NH₃⁹⁺ as an irregular cluster: a two-sided bound from Temple's inequality, with the next level bounded by Sturmians

An electron moves around these fixed nuclei, with positions (x, y, z) in bohr:
  1: charge 7 at (0, 0, 0)
  2: charge 1 at (0.12, −0.09, −0.01)
  3: charge 1 at (0.2, 0, 0.03)
  4: charge 1 at (0.05, −0.07, 0.06)
E is the ground-state energy. In atomic units, without the constant repulsion between the nuclei, H = −∇²/2 + V, where V is the sum over the nuclei of −(charge)/(distance from the nucleus). Write Δ for ∇².
A variational calculation with many Gaussians gives E ≈ −40.797 (computed). It guides the search, but the proof does not rely on it. The task is to bound E from both sides, without a basis set. Proved bounds are rounded outwards at each step, and the window comes from the printed bounds.

Let E₁ be the next level. On these states (H − E)(H − E₁) ≥ 0, as no level lies between. For a trial state with mean ⟨H⟩ < E₁ and variance σ² = ⟨H²⟩ − ⟨H⟩², that gives
  ⟨H⟩ − σ²/(E₁ − ⟨H⟩) ≤ E ≤ ⟨H⟩ (Temple's inequality).
E₁ may be replaced by a proved lower bound that is still above ⟨H⟩, but not by a variational estimate, which is too high. So first bound E₁ from below.

Let T = (k² − ∇²)/2. By the Birman–Schwinger principle, H has as many levels below −k²/2 as −kT⁻¹V has eigenvalues above k. For one nucleus of charge Z, that operator's eigenvalues are Z/n, and its eigenfunctions are the Sturmians of shell n, which are hydrogen-like orbitals that all have the exponent k. Keep the shells n ≤ N on each nucleus, and raise its other eigenvalues to Z/(N + 1). In the inner product ⟨f|T|g⟩, that gives
  −kT⁻¹V ≤ C + F,
where the number C is the sum of Z/(N + 1) over the nuclei, and F is the sum of Z(1/n − 1/(N + 1)) times the projection on each shell that is kept. F has finite rank, so its eigenvalues are those of a small matrix of the Sturmians' overlaps. These are polynomials times exponentials, such as (1 + kR) exp(−kR) for two 1s Sturmians a distance R apart. If C plus F's second largest eigenvalue on these states is at most k, then E₁ ≥ −k²/2. Here are the smallest such k, rounded up, as shells are added:
  N | size of the matrix | C | k | F's two largest eigenvalues | −k²/2, rounded down
  1 | 4 | 5.000 | 5.32 | 4.559, 0.317 | −15
One more step, not shown, raises the bound by less than 5% of its distance from the computed E, so it is not kept. At k = 5.32, the condition was verified in interval arithmetic, which proves E₁ ≥ −15.

Terms that are alike share a coefficient, and are written as sums:
  Σ is over all the nuclei
  Σ_A is over nucleus 1
  Σ_B is over nucleus 2
  Σ_C is over nucleus 3
  Σ_D is over nucleus 4
  Σ_K is over the pair (1, 4), 0.10 apart
  Σ_L is over the pair (2, 4), 0.10 apart
  Σ_M is over the pair (1, 2), 0.15 apart
  Σ_N is over the pair (2, 3), 0.13 apart
  Σ_O is over the pair (3, 4), 0.17 apart
Inside a sum, a is the electron's distance from the first nucleus and b from the second. So |∇a| = 1 and Δa = 2/a, and c = ∇a·∇b is the cosine of the angle between the directions to the two nuclei. Also r² = x² + y² + z².

Now take ψ = P, with P a combination of Slater-like functions, so that Hψ = VP − ΔP/2. The variance is the mean square of Hψ/ψ − ⟨H⟩, the deviation of the local energy. The tables of regions show where that is large, but do not steer the search. Each round scans a fixed list of functions, with exponents and constants sized from the variational calculation, skipping any that are nearly combinations of those in use. Of the candidates that do not raise ⟨H⟩ too far, it keeps the one that gives the least σ². The others shown are sampled afterwards, favouring a low σ² or ⟨H⟩ but leaving out near-ties with the one kept. These rounds are only computed, and the last state is then treated rigorously.

Using the computed E, draw an exponent at random near 0.9√(−2E), and round it. Start with equal orbitals on all the nuclei, P = Σ(exp(−8a)).
Then ⟨H⟩ ≈ −35.9 and σ² ≈ 690. Temple's correction is about 690/21 ≈ 33.

Round 1. The variance comes from these regions:
  region | probability | share of σ² | mean deviation there
  within 0.03 of nucleus 1 | under 0.5% | 18% | −150
  within 0.03 of nucleus 2 | 1% | 13% | 100
  within 0.03 of nucleus 3 | under 0.5% | 16% | 140
  within 0.03 of nucleus 4 | 1% | 11% | 90
  in between | 89% | 42% | −1
  over 0.3 from every nucleus | 9% | under 0.5% | 0.1
Some of the candidates have these Laplacians:
  f = Σ_K(exp(−8a)/(0.2 + b)), Δf = Σ_K((−16/(a(0.2 + b)) + 64/(0.2 + b) − 2/(b(0.2 + b)²) + 16c/(0.2 + b)² + 2/(0.2 + b)³) exp(−8a)).
  f = Σ_K((a + b) exp(−4a − 4b)), Δf = Σ_K((2/a + 2/b − 32 − 8a/b − 8b/a + 32a + 32b − 16c + 32ac + 32bc) exp(−4a − 4b)).
  f = Σ_O(exp(−1.6a − 6.4b)), Δf = Σ_O((−3.2/a − 12.8/b + 2.56(17 + 8c)) exp(−1.6a − 6.4b)).
  f = Σ_K(exp(−8a)/(0.5 + b)), Δf = Σ_K((−16/(a(0.5 + b)) + 64/(0.5 + b) − 2/(b(0.5 + b)²) + 16c/(0.5 + b)² + 2/(0.5 + b)³) exp(−8a)).
With the coefficients that minimize σ² for each of the 90 candidates, the results include:
  function | its coefficient | ⟨H⟩ | σ²
  Σ_K(exp(−8a)/(0.2 + b)) | 1.1 | −39.46 | 371
  Σ_K((a + b) exp(−4a − 4b)) | 7.9 | −34.89 | 496
  Σ_O(exp(−1.6a − 6.4b)) | no gain (meaning under about 1%)
  Σ_K(exp(−8a)/(0.5 + b)) | 6.1 | −40.59 | 70.5
Keep Σ_K(exp(−8a)/(0.5 + b)). Rounded, P = Σ(exp(−8a)) + 6 Σ_K(exp(−8a)/(0.5 + b)).
Then ⟨H⟩ ≈ −40.6 and σ² ≈ 71. Temple's correction is about 71/26 ≈ 2.7.

Round 2. The variance comes from these regions:
  region | probability | share of σ² | mean deviation there
  within 0.03 of nucleus 1 | 1% | 9% | 17
  within 0.03 of nucleus 2 | under 0.5% | 2% | 13
  within 0.03 of nucleus 3 | under 0.5% | 6% | 40
  within 0.03 of nucleus 4 | 1% | 46% | 60
  in between | 91% | 37% | −1
  over 0.3 from every nucleus | 7% | under 0.5% | −0.3
Some of the candidates have these Laplacians:
  f = Σ_M(b² exp(−8a)), Δf = Σ_M((6 − 16b²/a + 64b² − 32bc) exp(−8a)).
  f = Σ_K(exp(−8a − 4b)), Δf = Σ_K((−16/a − 8/b + 80 + 64c) exp(−8a − 4b)).
  f = Σ_K(exp(−10a − 10b)), Δf = Σ_K((−20/a − 20/b + 200 + 200c) exp(−10a − 10b)).
  f = Σ_K(a² exp(−8b)), Δf = Σ_K((6 − 16a²/b + 64a² − 32ac) exp(−8b)).
With the coefficients that minimize σ² for each of the 89 candidates, the results include:
  function | its coefficient | ⟨H⟩ | σ²
  Σ_M(b² exp(−8a)) | 16 | −40.50 | 60.5
  Σ_K(exp(−8a − 4b)) | −9.2 | −40.73 | 16.7
  Σ_K(exp(−10a − 10b)) | −4.2 | −40.75 | 11.3
  Σ_K(a² exp(−8b)) | 10 | −40.52 | 67.4
Keep Σ_K(exp(−10a − 10b)). Rounded, P = Σ(exp(−8a)) + 8 Σ_K(exp(−8a)/(0.5 + b)) − 4 Σ_K(exp(−10a − 10b)).
Then ⟨H⟩ ≈ −40.75 and σ² ≈ 11. Temple's correction is about 11/26 ≈ 0.42.

Round 3. The variance comes from these regions:
  region | probability | share of σ² | mean deviation there
  within 0.03 of nucleus 1 | 2% | 20% | 11
  within 0.03 of nucleus 2 | under 0.5% | 5% | 8
  within 0.03 of nucleus 3 | under 0.5% | 21% | 30
  within 0.03 of nucleus 4 | under 0.5% | 1% | 1
  in between | 91% | 52% | −0.2
  over 0.3 from every nucleus | 7% | 1% | −0.2
Some of the candidates have these Laplacians:
  f = Σ_M(exp(−4a − 4b)), Δf = Σ_M((−8/a − 8/b + 32 + 32c) exp(−4a − 4b)).
  f = Σ_L(exp(−8a − 4b)), Δf = Σ_L((−16/a − 8/b + 80 + 64c) exp(−8a − 4b)).
  f = Σ_O((a − b)² exp(−4a − 4b)), Δf = Σ_O((4(a − b)/a − 8(a − b)²/a − 4(a − b)/b − 8(a − b)²/b + 4(1 − c) + 32(1 + c)(a − b)²) exp(−4a − 4b)).
  f = Σ_K(ab exp(−7.5a − 7.5b)), Δf = Σ_K((2a/b + 2b/a − 15a(2 + c) − 15b(2 + c) + 2c + 112.5ab(1 + c)) exp(−7.5a − 7.5b)).
  f = exp(−8√(0.03 + r²)), Δf = (64r²/(0.03 + r²) + 8r²/((0.03 + r²)√(0.03 + r²)) − 24/√(0.03 + r²)) exp(−8√(0.03 + r²)).
  f = Σ_C(a² exp(−8a)), Δf = Σ_C((6 − 48a + 64a²) exp(−8a)).
  f = Σ_C(exp(−20a)), Δf = Σ_C((400 − 40/a) exp(−20a)).
With the coefficients that minimize σ² for each of the 88 candidates, the results include:
  function | its coefficient | ⟨H⟩ | σ²
  Σ_M(exp(−4a − 4b)) | 2.8 | −40.76 | 7.01
  Σ_L(exp(−8a − 4b)) | no gain
  Σ_O((a − b)² exp(−4a − 4b)) | −15 | −40.75 | 7.96
  Σ_K(ab exp(−7.5a − 7.5b)) | 130 | −40.75 | 6.26
  exp(−8√(0.03 + r²)) | 3.9 | −40.75 | 5.14
  Σ_C(a² exp(−8a)) | 6.2 | −40.73 | 10.6
  Σ_C(exp(−20a)) | −0.25 | −40.75 | 7.92
Keep exp(−8√(0.03 + r²)). Rounded, P = Σ(exp(−8a)) + 10 Σ_K(exp(−8a)/(0.5 + b)) − 4.3 Σ_K(exp(−10a − 10b)) + 4 exp(−8√(0.03 + r²)).
Then ⟨H⟩ ≈ −40.75 and σ² ≈ 5.2. Temple's correction is about 5.2/26 ≈ 0.20.

Round 4. The variance comes from these regions:
  region | probability | share of σ² | mean deviation there
  within 0.03 of nucleus 1 | 1% | 1% | −0.7
  within 0.03 of nucleus 2 | under 0.5% | 2% | −4
  within 0.03 of nucleus 3 | under 0.5% | 11% | 14
  within 0.03 of nucleus 4 | under 0.5% | 1% | 1.1
  in between | 91% | 82% | −0.1
  over 0.3 from every nucleus | 8% | 3% | 1.2
Some of the candidates have these Laplacians:
  f = Σ_D(exp(−8a)/(0.2 + a)), Δf = Σ_D((−16/(a(0.2 + a)) + 64/(0.2 + a) − 2/(a(0.2 + a)²) + 16/(0.2 + a)² + 2/(0.2 + a)³) exp(−8a)).
  f = Σ_N(b² exp(−8a)), Δf = Σ_N((6 − 16b²/a + 64b² − 32bc) exp(−8a)).
With the coefficients that minimize σ² for each of the 87 candidates, the results include:
  function | its coefficient | ⟨H⟩ | σ²
  Σ_O((a − b)² exp(−4a − 4b)) | −16 | −40.769 | 2.77
  Σ_D(exp(−8a)/(0.2 + a)) | −0.026 | −40.752 | 5.08
  Σ_M(exp(−4a − 4b)) | 2.4 | −40.767 | 3.15
  Σ_N(b² exp(−8a)) | −3.3 | −40.755 | 4.98
Keep Σ_O((a − b)² exp(−4a − 4b)). Rounded, P = Σ(exp(−8a)) + 8 Σ_K(exp(−8a)/(0.5 + b)) − 3 Σ_K(exp(−10a − 10b)) + 3 exp(−8√(0.03 + r²)) − 16 Σ_O((a − b)² exp(−4a − 4b)).
Then ⟨H⟩ ≈ −40.77 and σ² ≈ 2.8. Temple's correction is about 2.8/26 ≈ 0.11.

Round 5. The variance comes from these regions:
  region | probability | share of σ² | mean deviation there
  within 0.03 of nucleus 1 | 1% | 1% | −0.9
  within 0.03 of nucleus 2 | under 0.5% | 8% | 5
  within 0.03 of nucleus 4 | under 0.5% | 2% | −0.9
  over 0.3 from every nucleus | 8% | 6% | 1.2
  elsewhere | 91% | 83% | −0.1
Some of the candidates have these Laplacians:
  f = x exp(−15√(0.03 + r²)), Δf = (225r²x/(0.03 + r²) + 15r²x/((0.03 + r²)√(0.03 + r²)) − 75x/√(0.03 + r²)) exp(−15√(0.03 + r²)).
  f = Σ_N((a² − b²) exp(−15a)), Δf = Σ_N((−90a + 30b²/a + 225a² − 225b² + 60bc) exp(−15a)).
  f = Σ_B(a exp(−8a)), Δf = Σ_B((2/a − 32 + 64a) exp(−8a)).
  f = Σ_M((b² − a²) exp(−15b)), Δf = Σ_M((30a²/b − 90b − 225a² + 60ac + 225b²) exp(−15b)).
  f = Σ_C(a exp(−15a)), Δf = Σ_C((2/a − 60 + 225a) exp(−15a)).
  f = x² exp(−8√(0.1 + r²))/(0.1 + r²), Δf = (2/(0.1 + r²) − 56x²/((0.1 + r²)√(0.1 + r²)) − 14x²/(0.1 + r²)² + 64r²x²/(0.1 + r²)² + 40r²x²/((0.1 + r²)²√(0.1 + r²)) + 8r²x²/(0.1 + r²)³) exp(−8√(0.1 + r²)).
With the coefficients that minimize σ² for each of the 86 candidates, the results include:
  function | its coefficient | ⟨H⟩ | σ²
  x exp(−15√(0.03 + r²)) | 41 | −40.782 | 1.67
  Σ_N((a² − b²) exp(−15a)) | 3.2 | −40.770 | 2.68
  Σ_B(a exp(−8a)) | 0.52 | −40.768 | 2.73
  Σ_M((b² − a²) exp(−15b)) | 6.5 | −40.773 | 2.18
  Σ_C(a exp(−15a)) | no gain
  x² exp(−8√(0.1 + r²))/(0.1 + r²) | no gain
Keep x exp(−15√(0.03 + r²)). Rounded, P = Σ(exp(−8a)) + 9 Σ_K(exp(−8a)/(0.5 + b)) − 3.5 Σ_K(exp(−10a − 10b)) + 3.8 exp(−8√(0.03 + r²)) − 13 Σ_O((a − b)² exp(−4a − 4b)) + 40x exp(−15√(0.03 + r²)).
Then ⟨H⟩ ≈ −40.782 and σ² ≈ 1.7. Temple's correction is about 1.7/26 ≈ 0.065.

Round 6. The variance comes from these regions:
  region | probability | share of σ² | mean deviation there
  within 0.03 of nucleus 1 | 1% | 4% | −1.4
  within 0.03 of nucleus 2 | under 0.5% | 3% | 0.6
  within 0.03 of nucleus 4 | under 0.5% | 4% | −1.3
  over 0.3 from every nucleus | 8% | 10% | 1.3
  elsewhere | 91% | 79% | −0.1
Some of the candidates have these Laplacians:
  f = x² exp(−8√(0.03 + r²))/(0.03 + r²), Δf = (2/(0.03 + r²) − 56x²/((0.03 + r²)√(0.03 + r²)) − 14x²/(0.03 + r²)² + 64r²x²/(0.03 + r²)² + 40r²x²/((0.03 + r²)²√(0.03 + r²)) + 8r²x²/(0.03 + r²)³) exp(−8√(0.03 + r²)).
  f = Σ_L(a exp(−8b)), Δf = Σ_L((2/a − 16a/b + 64a − 16c) exp(−8b)).
  f = z exp(−8√(0.03 + r²))/(0.03 + r²), Δf = (−40z/((0.03 + r²)√(0.03 + r²)) − 10z/(0.03 + r²)² + 64r²z/(0.03 + r²)² + 40r²z/((0.03 + r²)²√(0.03 + r²)) + 8r²z/(0.03 + r²)³) exp(−8√(0.03 + r²)).
  f = exp(−8√(0.1 + r²)), Δf = (64r²/(0.1 + r²) + 8r²/((0.1 + r²)√(0.1 + r²)) − 24/√(0.1 + r²)) exp(−8√(0.1 + r²)).
  f = Σ_A(a exp(−8a)), Δf = Σ_A((2/a − 32 + 64a) exp(−8a)).
  f = Σ_M(a² exp(−8b)), Δf = Σ_M((6 − 16a²/b + 64a² − 32ac) exp(−8b)).
With the coefficients that minimize σ² for each of the 85 candidates, the results include:
  function | its coefficient | ⟨H⟩ | σ²
  x² exp(−8√(0.03 + r²))/(0.03 + r²) | 0.97 | −40.782 | 1.50
  Σ_L(a exp(−8b)) | −1.6 | −40.789 | 1.44
  z exp(−8√(0.03 + r²))/(0.03 + r²) | −0.25 | −40.788 | 1.15
  exp(−8√(0.1 + r²)) | −1.7 | −40.785 | 1.63
  Σ_O(exp(−1.6a − 6.4b)) | −0.19 | −40.783 | 1.63
  Σ_A(a exp(−8a)) | −5.6 | −40.788 | 1.42
  Σ_M(a² exp(−8b)) | −2.9 | −40.786 | 1.47
Keep z exp(−8√(0.03 + r²))/(0.03 + r²). Rounded, P = Σ(exp(−8a)) + 9 Σ_K(exp(−8a)/(0.5 + b)) − 3.4 Σ_K(exp(−10a − 10b)) + 3.7 exp(−8√(0.03 + r²)) − 13 Σ_O((a − b)² exp(−4a − 4b)) + 40x exp(−15√(0.03 + r²)) − 0.2z exp(−8√(0.03 + r²))/(0.03 + r²).
Then ⟨H⟩ ≈ −40.788 and σ² ≈ 1.2. Temple's correction is about 1.2/26 ≈ 0.046.

Round 7. The variance comes from these regions:
  region | probability | share of σ² | mean deviation there
  within 0.03 of nucleus 1 | 1% | 3% | −0.6
  within 0.03 of nucleus 2 | under 0.5% | 5% | 0.6
  within 0.03 of nucleus 3 | under 0.5% | 1% | −0.8
  within 0.03 of nucleus 4 | under 0.5% | 3% | −0.3
  in between | 91% | 74% | −0.1
  over 0.3 from every nucleus | 8% | 14% | 1.2
Some of the candidates have these Laplacians:
  f = Σ_O(exp(−8b)/(0.5 + a)), Δf = Σ_O((−16/(b(0.5 + a)) + 64/(0.5 + a) − 2/(a(0.5 + a)²) + 16c/(0.5 + a)² + 2/(0.5 + a)³) exp(−8b)).
  f = Σ_O((a² − b²) exp(−15a)), Δf = Σ_O((−90a + 30b²/a + 225a² − 225b² + 60bc) exp(−15a)).
  f = Σ_M(a exp(−8b)), Δf = Σ_M((2/a − 16a/b + 64a − 16c) exp(−8b)).
  f = Σ_L((a − b) exp(−8a)), Δf = Σ_L((2/a − 2/b − 32 + 16b/a + 64a − 64b + 16c) exp(−8a)).
With the coefficients that minimize σ² for each of the 84 candidates, the results include:
  function | its coefficient | ⟨H⟩ | σ²
  Σ_A(a exp(−8a)) | −4.6 | −40.793 | 0.979
  Σ_O(exp(−8b)/(0.5 + a)) | no gain
  Σ_O((a² − b²) exp(−15a)) | no gain
  Σ_M(a exp(−8b)) | −1.2 | −40.791 | 0.924
  Σ_L((a − b) exp(−8a)) | 0.35 | −40.788 | 1.12
  Σ_M((b² − a²) exp(−15b)) | 4.0 | −40.788 | 1.00
Keep Σ_M(a exp(−8b)). Rounded, P = Σ(exp(−8a)) + 7.8 Σ_K(exp(−8a)/(0.5 + b)) − 3 Σ_K(exp(−10a − 10b)) + 3 exp(−8√(0.03 + r²)) − 15 Σ_O((a − b)² exp(−4a − 4b)) + 30x exp(−15√(0.03 + r²)) − 0.2z exp(−8√(0.03 + r²))/(0.03 + r²) − 1.2 Σ_M(a exp(−8b)).
Then ⟨H⟩ ≈ −40.791 and σ² ≈ 0.94. Temple's correction is about 0.94/26 ≈ 0.036.
One more round still finds a gain, but only seven rounds were planned, so stop here.

For the last state kept, integration with interval arithmetic on boxes, with separate bounds at the nuclei and far away, gives −40.7940 ≤ ⟨H⟩ ≤ −40.7881 and σ² ≤ 0.944. Temple's correction is at most 0.944/25.7 ≤ 0.0368, which proves −40.8308 ≤ E ≤ −40.7881, a window of 0.043.